Ising model on the triangular bilayer, with J₁, J₁′, J₂, J₄ and h

The infinite triangular bilayer consists of the integer points (x, y, z) with z = 0 or 1, with metric R² = x² + xy + y² + z². Each site has a spin σ = ±1, and H = Σ J σᵢσⱼ − Σ h σᵢ, counting each pair once, with couplings labelled by symmetry class.

class | R² | example | pairs per site
1 | 1 | (0,0,0) to (1,0,0), Δz = 0 | 3
1′ | 1 | (0,0,0) to (0,0,1), Δz = ±1 | 1/2
2 | 2 | (0,0,0) to (1,0,1) | 3
4 | 4 | (0,0,0) to (2,0,0), Δz = 0 | 3

Bound the ground-state energy per site, E₀, for (J₁, J₁′, J₂, J₄, h) = (12, 9, −4, 5, 7), (3, 1, 1, −1, 17), (4, 4, 1, −1, 27), (3, 3, 1, −1, 26), (6, 3, 2, −3, 16) and (−3, 3, 2, 2, 15).

With spatial averages M = ⟨σ⟩ and C = ⟨σᵢσⱼ⟩, the energy per site is E = 3J₁C₁ + (1/2)J₁′C₁′ + 3J₂C₂ + 3J₄C₄ − hM. An inequality that holds in every state of a small cluster can be averaged over all the cluster's symmetry images. That makes it a linear constraint on these moments in any configuration, periodic or not. Below, a, b, c, … are the values on a cluster's sites, in order, and brackets give the classes of their pairs. Each step adds a constraint that the last optimum violates, and minimizes E again. The steps were picked from a wider search, with the final certificate known.

For (12, 9, −4, 5, 7), E = −7M + 36C₁ + (9/2)C₁′ − 12C₂ + 15C₄. Term by term, E ≥ −149/2 at the moments (M, C₁, C₁′, C₂, C₄) = (1, −1, −1, 1, −1).
On the pair a (0,0,0), b (0,0,1) [in class 1′], L₁ = ⟨(1−a)(1−b)⟩ = 1 − 2M + C₁′ ≥ 0. It was −2 at the last optimum; now linear programming gives E ≥ −135/2 at (0, −1, −1, 1, −1).
On the equilateral triangle a (0,0,0), b (1,0,0), c (0,1,0) [all pairs in class 1], ⟨(a+b+c)²⟩ = 3 + 6C₁ ≥ 1, as the sum is odd, so L₂ = 1 + 3C₁ ≥ 0. It was −2; now E ≥ −87/2 at (0, −1/3, −1, 1, −1).
On (0,0,0), (2,0,0), (1,0,1) [ac, bc in class 2; ab in 4], (a+b−c)² ≥ 1 gives L₃ = 1 − 2C₂ + C₄ ≥ 0. It was −2; now E ≥ −63/2 at (0, −1/3, −1, 0, −1).
On (0,0,0), (2,0,0), (0,2,0) [all pairs in class 4], (a+b+c)² ≥ 1 gives L₄ = 1 + 3C₄ ≥ 0. It was −2; now E ≥ −51/2 at (0, −1/3, −1, 1/3, −1/3).
The certificate is E + 51/2 = (7/2)L₁ + 12L₂ + 6L₃ + 3L₄ + (1 + C₁′), in which no term is negative. From above, a search of periodic cells suggests σ = −1 only at (0,0,0), (1,0,1), (0,1,1), with periods (1,1,0), (−1,2,0) (6-site cell). Per cell 12 of 18, 3 of 3, 6 of 18 and 12 of 18 pairs are antiparallel, which matches the optimum, so E₀ = −51/2.
Relative to the ordering energy (a uniformly random configuration’s energy minus this one’s), 51/2, the gap went 192%, 165%, 71%, 24%, 0, and dropping one constraint reopens it to 27% (L₁), 94% (L₂), 31% (L₃) or 24% (L₄). For general couplings the multipliers are h/2 on L₁, J₁ on L₂, −3J₂/2 on L₃, (J₂ + 2J₄)/2 on L₄ and (J₁′ − h)/2 on (1 + C₁′). Varying h alone, the proof holds for 0 ≤ h ≤ 9. Above 9 the structure is beaten by σ = −1 only where x − y − z ≡ 0 mod 3 (6-site cell), with moments (1/3, −1/3, −1/3, 1/3, −1/3).

For (3, 1, 1, −1, 17), E = −17M + 9C₁ + (1/2)C₁′ + 3C₂ − 3C₄. With L₁ to L₄, E ≥ −51/2 at (1, −1/3, 1, −1, 1).
On (0,0,0), (1,0,0) [in class 1], L₅ = ⟨(1−a)(1−b)⟩ = 1 − 2M + C₁ ≥ 0. It was −4/3; now E ≥ −89/6 at (1/3, −1/3, −1/3, −1, 1).
On (0,0,0), (0,1,0), (1,0,1) [ab in 1; ac, bc in 2], (a+b+c)² ≥ 1 gives L₆ = 1 + C₁ + 2C₂ ≥ 0. It was −4/3; now E ≥ −27/2 at (1, 1, 1, −1, 1).
On (0,0,0), (1,0,1) [in class 2], L₇ = ⟨(1−a)(1−b)⟩ = 1 − 2M + C₂ ≥ 0. It was −2; now E ≥ −77/6 at (1/3, −1/3, −1/3, −1/3, 1).
On the tetrahedron a (0,0,0), b (0,1,0), c (0,0,1), d (1,0,1) [ab, cd in 1; ac in 1′; ad, bc, bd in 2], ⟨(a+b+c+d−1)²⟩ = 5 − 8M + 4C₁ + 2C₁′ + 6C₂ ≥ 1, so L₈ = 2 − 4M + 2C₁ + C₁′ + 3C₂ ≥ 0. It was −4/3; now E ≥ −73/6 at (1/3, −1/3, 1, −1/3, 1).
On a (0,0,0), b (1,0,0), c (2,0,0), d (0,1,0), e (1,1,0) [ab, ad, bc, bd, be, ce, de in 1; ae, cd in a further class 3, with R² = 3; ac in 4], ⟨(b+2c+d+2e−a−2)²⟩ = 15 − 20M + 18C₁ − 4C₄ ≥ 1, so L₉ = 7 − 10M + 9C₁ − 2C₄ ≥ 0. It was −4/3; now E ≥ −23/2 at (1/2, 0, 0, 0, 1).
On a (0,0,0), b (1,0,0), c (0,1,0), d (0,0,1), e (1,0,1) [ab, ac, bc, de in 1; ad, be in 1′; ae, bd, cd, ce in 2], ⟨(a+b+c+d+e−2)²⟩ = 9 − 20M + 8C₁ + 4C₁′ + 8C₂ ≥ 1, so L₁₀ = 2 − 5M + 2C₁ + C₁′ + 2C₂ ≥ 0. It was −1/2; now E ≥ −45/4 at (1/2, 0, 1/2, 0, 1).
On a (0,0,0), b (1,0,0), c (2,0,0), d (0,1,0), e (1,1,0), f (1,0,1) [ab, ad, bc, bd, be, ce, de in 1; bf in 1′; af, cf, df, ef in 2; ae, cd in 3; ac in 4], ⟨(b+2c+d+2e+f−a−3)²⟩ = 21 − 36M + 18C₁ + 2C₁′ + 8C₂ − 4C₄ ≥ 1, so L₁₁ = 10 − 18M + 9C₁ + C₁′ + 4C₂ − 2C₄ ≥ 0. It was −1/2; now E ≥ −11 at (1/2, 0, 1, 0, 1).
The certificate is E + 11 = (9/8)L₅ + L₇ + (3/8)L₉ + (1/2)L₁₁ + (5/4)(1 − C₄). Take σ = −1 only at (0,0,0), (0,0,1), with periods (2,0,0), (0,2,0) (8-site cell). Per cell 12 of 24, 0 of 4, 12 of 24 and 0 of 24 pairs are antiparallel, which matches the optimum, so E₀ = −11.
Relative to the ordering energy, 11, the gap went 132%, 35%, 23%, 17%, 11%, 4.5%, 2.3%, 0, and dropping one constraint reopens it to 4.5% (L₅), 1.5% (L₉) or 2.3% (L₁₁). Dropping just L₇ costs nothing. The simpler choice of σ = −1 only where x − y ≡ 0 mod 3 (6-site cell) has moments (1/3, −1/3, 1, −1/3, −1/3), so the certificate's nonzero terms are L₉ = 4/3, L₁₁ = 4/3 and 1 − C₄ = 4/3, and it lies (3/8)·(4/3) + (1/2)·(4/3) + (5/4)·(4/3) = 17/6 above the lower bound.

For (4, 4, 1, −1, 27), E = −27M + 12C₁ + 2C₁′ + 3C₂ − 3C₄. With L₁ to L₁₁, E ≥ −79/5 at (3/5, 1/5, 1/5, 1/5, 1).
On a (0,0,0), b (1,0,0), c (0,1,0), d (0,0,1), e (1,0,1), f (0,1,1) [ab, ac, bc, de, df, ef in 1; ad, be, cf in 1′; ae, af, bd, bf, cd, ce in 2], ⟨(a+b+c+d+e+f−3)²⟩ = 15 − 36M + 12C₁ + 6C₁′ + 12C₂ ≥ 1, so L₁₂ = 7 − 18M + 6C₁ + 3C₁′ + 6C₂ ≥ 0. It was −4/5; now E ≥ −31/2 at (1/2, 0, 0, 1/3, 1).
The certificate is E + 31/2 = (1/2)L₁ + (63/8)L₅ + (1/8)L₉ + (1/2)L₁₂ + (11/4)(1 − C₄). Take σ = −1 only at (0,0,0), (0,1,1), with periods (2,0,0), (0,2,0) (8-site cell). Per cell 12 of 24, 2 of 4, 8 of 24 and 0 of 24 pairs are antiparallel, which matches the optimum, so E₀ = −31/2.
Relative to the ordering energy, 31/2, the gap went 1.9%, 0, and dropping one constraint reopens it to 3.2% (L₁), 18% (L₅), 1.1% (L₉) or 1.9% (L₁₂). As M = 1/2 − (9/8)L₅ + (1/8)L₉ − (1/4)(1 − C₄), any configuration within ε of E₀ has 1/2 − (1/7)ε ≤ M ≤ 1/2 + ε.

For (3, 3, 1, −1, 26), E = −26M + 9C₁ + (3/2)C₁′ + 3C₂ − 3C₄. With L₁ to L₁₂, E ≥ −95/6 at (2/3, 1/3, 1/3, 1/3, 1).
On a (0,0,0), b (1,0,0), c (2,0,0), d (0,1,0), e (1,1,0), f (0,0,1), g (1,0,1), k (0,1,1), l (1,1,1), add these lines, whose means follow the arrows:
  −c − 4a − 5(b + d + e + f + g + k + l) → −40M
  2ad + ab + bd + be + ce + de + fg + fk + gk + gl + kl → 12C₁
  af + bg + dk + el → 4C₁′
  2ak + ag + bf + bk + bl + cl + df + dg + dl + eg + ek → 12C₂
  −3ac → −3C₄
  fl − cd → 0, in class 3
  ef − ck → 0, in a further class 4′, with R² = 4
Over 2⁹ states the least sum is −19, so L₁₃ = 19 − 40M + 12C₁ + 4C₁′ + 12C₂ − 3C₄ ≥ 0. It was −4/3; now E ≥ −63/4 at (3/4, 1/2, 1/2, 1/2, 1).
The certificate is E + 63/4 = (5/4)L₁ + (33/4)L₅ + (9/4)L₇ + (1/16)L₁₃ + (45/16)(1 − C₄). Take σ = −1 only at (0,0,0), with periods (2,0,0), (0,2,0) (8-site cell). Per cell 6 of 24, 1 of 4, 6 of 24 and 0 of 24 pairs are antiparallel, which matches the optimum, so E₀ = −63/4.
Relative to the ordering energy, 63/4, the gap went 0.53%, 0, and dropping one constraint reopens it to 7.9% (L₁), 19% (L₅), 4.8% (L₇) or 0.53% (L₁₃). For general couplings the multipliers are (J₁′ + h − 6J₁ − 6J₂)/4 on L₁, (3h − 6J₁ − 3J₁′ − 18J₂)/4 on L₅, (3h − 18J₁ − 3J₁′ − 6J₂)/4 on L₇, (6J₁ + J₁′ + 6J₂ − h)/16 on L₁₃ and (3h − 18J₁ − 3J₁′ − 18J₂ − 48J₄)/16 on (1 − C₄). Varying h alone, the proof holds for 23 ≤ h ≤ 27. Below 23 the structure is beaten by σ = −1 only at (0,0,0), (0,1,1), with periods (2,0,0), (0,2,0) (8-site cell), with moments (1/2, 0, 0, 1/3, 1). Above 27 it is beaten by σ = +1 everywhere, with moments (1, 1, 1, 1, 1).

For (6, 3, 2, −3, 16), E = −16M + 18C₁ + (3/2)C₁′ + 6C₂ − 9C₄. With L₁ to L₁₃, E ≥ −39/2 at (1/5, −1/3, 7/15, −1/3, 1).
On a (0,0,0), b (1,0,0), c (2,0,0), d (0,1,0), e (1,1,0), add:
  −(a + c) − 2(b + d + e) → −8M
  2(ad + bd + be + ce + de) + ab + bc → 12C₁
  −2ac → −2C₄
Over 2⁵ states the least sum is −6, so L₁₄ = 3 − 4M + 6C₁ − C₄ ≥ 0. It was −4/5; now E ≥ −247/14 at (2/7, −1/7, 5/7, −3/7, 1).
On a (2,−1,0), b (0,0,0), c (1,0,0), d (0,1,0), e (1,1,0), f (0,0,1), g (1,0,1), k (1,1,1) [ac, bc, bd, cd, ce, de, fg, gk in 1; bf, cg, ek in 1′; ag, bg, cf, ck, df, dg, dk, eg in 2; ab, ae, be, fk in 3; ad in 4; af, ak, bk, ef in 4′], ⟨(b+c+2d+e+f+g+k−a−2)²⟩ = 15 − 28M + 18C₁ + 6C₁′ + 18C₂ − 4C₄ ≥ 1, so L₁₅ = 7 − 14M + 9C₁ + 3C₁′ + 9C₂ − 2C₄ ≥ 0. It was −2; now E ≥ −365/22 at (2/11, −7/33, 1, −13/33, 1).
On a (0,0,0), b (2,0,0), c (0,1,0), d (1,0,1), e (1,1,1), add:
  −(b + c + d + e) → −4M
  ac + de → 2C₁
  bd + be + cd + ce → 4C₂
  −ab → −C₄
Over 2⁵ states the least sum is −3, so L₁₆ = 3 − 4M + 2C₁ + 4C₂ − C₄ ≥ 0. It was −8/11; now E ≥ −33/2 at (0, −1/3, 1/3, −1/3, 1).
On the sites of L₁₃, add:
  −(a + b + d + e + f + g + k + l) → −8M
  2ad + ab + bd + be + ce + de + fg + fk + gk + gl + kl → 12C₁
  af + bg + dk + el → 4C₁′
  2ak + ag + bf + bk + bl + cl + df + dg + dl + eg + ek → 12C₂
  −4ac → −4C₄
  fl − cd → 0, in class 3
  ef − ck → 0, in class 4′
Over 2⁹ states the least sum is −8, so L₁₇ = 2 − 2M + 3C₁ + C₁′ + 3C₂ − C₄ ≥ 0. It was −2/3; now E ≥ −65/4 at (1/4, −1/6, 1/2, −1/6, 1).
The certificate is E + 65/4 = (17/8)L₁₄ + (3/8)L₁₅ + (3/8)L₁₆ + (3/8)L₁₇ + (43/8)(1 − C₄). Take σ = −1 only at (0,0,0), (0,1,0), (0,0,1), with periods (2,0,0), (0,2,0) (8-site cell). Per cell 14 of 24, 1 of 4, 14 of 24 and 0 of 24 pairs are antiparallel, which matches the optimum, so E₀ = −65/4.
Relative to the ordering energy, 65/4, the gap went 20%, 8.6%, 2.1%, 1.5%, 0, and dropping one constraint reopens it to 9.5% (L₁₄), 2.3% (L₁₅), 1.5% (L₁₆) or 1.5% (L₁₇). As C₁′ = 1/2 − (1/4)L₁₄ + (1/4)L₁₅ − (3/4)L₁₆ + (1/4)L₁₇ + (1/4)(1 − C₄), any configuration within ε of E₀ has 1/2 − 2ε ≤ C₁′ ≤ 1/2 + (2/3)ε.

For (−3, 3, 2, 2, 15), E = −15M − 9C₁ + (3/2)C₁′ + 6C₂ + 6C₄. With L₁ to L₁₇, E ≥ −37/2 at (2/3, 1, 1/3, 1/3, −1/3).
On (0,0,0), (2,0,0) [in class 4], L₁₈ = ⟨(1−a)(1−b)⟩ = 1 − 2M + C₄ ≥ 0. It was −2/3, but (1/3, 1, −1/3, −1/3, −1/3) still reaches −37/2.
On (0,0,0), (1,0,0), (2,0,0) [ab, bc in 1; ac in 4], (a−b+c)² ≥ 1 gives L₁₉ = 1 − 2C₁ + C₄ ≥ 0. It was −4/3; now E ≥ −25/2 at (1/3, 1/3, −1/3, −1/3, −1/3).
On a (0,0,0), b (2,0,0), c (0,2,0), d (1,0,1), e (0,1,1), f (1,1,1) [de, df, ef in 1; ad, ae, bd, bf, ce, cf in 2; ab, ac, bc in 4; af, be, cd in 4′], ⟨(2a+b+c+d+e−f−2)²⟩ = 13 − 20M − 2C₁ + 8C₂ + 10C₄ ≥ 1, so L₂₀ = 6 − 10M − C₁ + 4C₂ + 5C₄ ≥ 0. It was −2/3; now E ≥ −123/10 at (3/10, 2/5, −2/5, −2/5, −1/5).
On a cluster of 18 sites, optimized weights (not listed), checked on all 2¹⁸ states, give L₂₁ = 38 − 54M − 24C₁ − 5C₁′ + 32C₂ + 25C₄ ≥ 0. It was −18/5; now E ≥ −309/26 at (7/13, 7/13, 1/13, 1/13, 1/13).
The certificate is E + 309/26 = (27/13)L₁ + (30/13)L₇ + (81/26)L₁₉ + (3/26)L₂₁. Take σ = −1 only where y + 3z ≡ 0, 1 mod 6 (12-site cell). Per cell 8 of 36, 4 of 6, 24 of 36 and 16 of 36 pairs are antiparallel, and the moments are (1/3, 5/9, −1/3, −1/3, 1/9), so −309/26 ≤ E₀ ≤ −71/6. The gap, (3/26)·(4/9) = 2/39, comes from L₂₁ = 4/9. The search did not close it.
Relative to the ordering energy, 71/6, the gap went 56%, 56%, 5.6%, 3.9%, 0.43%, and dropping one constraint widens it to 5.6% (L₁), 7.7% (L₇), 23% (L₁₉) or 3.9% (L₂₁). The simpler choice of σ = +1 everywhere has moments (1, 1, 1, 1, 1), so the certificate's nonzero term is L₂₁ = 12, and it lies (3/26)·12 = 18/13 above the lower bound.

The searches whose results were kept took 3 s.